Ground state of 3 logarithmic charges on the half-line x > −4 beside 2 fixed charges

3 classical unit charges move on the half-line x > −4, with the pair energy −ln|x − x′|. Each also has the energy U(x) = (1/2)x − (1/2) ln|x + 4| − 3 ln|x|, from a uniform field, a charge 1/2 fixed at −4 and a charge 3 fixed at 0. Find the lowest energy E₀, and how many charges lie on each side of 0.

Bounds, including the cost of any other n, are rounded outwards (lower ones down, upper ones up). Gaps come from the printed bounds.

With the order fixed, and the number n of charges left of 0, every term is convex, so the energy lies above its tangent plane and a stationary point is that sector's minimum. Following Stieltjes, let y = Π(x − x_i). The force on x_i from the other mobile charges is y″/(2y′), and must equal U′ = 1/2 − (1/2)/(x + 4) − 3/x. So (x² + 4x)y″ + (−x² + 3x + 24)y′ vanishes at all 3 zeros of y, and is a multiple of y. The leading power fixes the factor as −3x + λ, with λ still free.

Moving −3xy to the left leaves a tridiagonal eigenvalue problem for λ:
1 ↦ 3x
x ↦ 2x² + 3x + 24
x² ↦ x³ + 8x² + 56x
x³ ↦ 15x³ + 96x²
The leading minors of λ minus this matrix, by the three-term recursion, are
λ
λ² − 3λ − 72
λ³ − 11λ² − 160λ + 576
λ⁴ − 26λ³ − 91λ² + 3264λ − 1728

The last has 4 real roots. Each gives a y with a different n, as isolating its zeros in interval arithmetic shows, so every sector is covered. Σx and E use the unrounded zeros.
λ | Σx | zeros | n | E, at least
−10.936 | 25.936 | 3.858, 7.96, 14.117 | 0 | −14.5256
0.539 | 14.461 | −3.664, 5.936, 12.189 | 1 | −18.362985
12.044 | 2.956 | −3.8, −2.924, 9.68 | 2 | −18.0988
24.353 | −9.353 | −3.86, −3.269, −2.224 | 3 | −13.8377
Each sector attains its E, so −18.362985 ≤ E₀ ≤ −18.362984, with n = 1. Any other n costs at least 0.26 more. For n = 1, y ≈ x³ − 14.46x² + 5.950x + 265.1.

Cluster bounds, for comparison. Averaging over all subsets of m charges, E is 6/(m(m − 1)) times the mean energy of a subset in the weaker field tU, with t = (m − 1)/2. The same equation gives a subset's minimum. The last column is the gap per pair, relative to the unit coupling.
m | t | best positions | minimum | factor | lower bound | gap
2 | 1/2 | −3.66, 9.602 | −6.82141 | 3 | −20.465 | 70%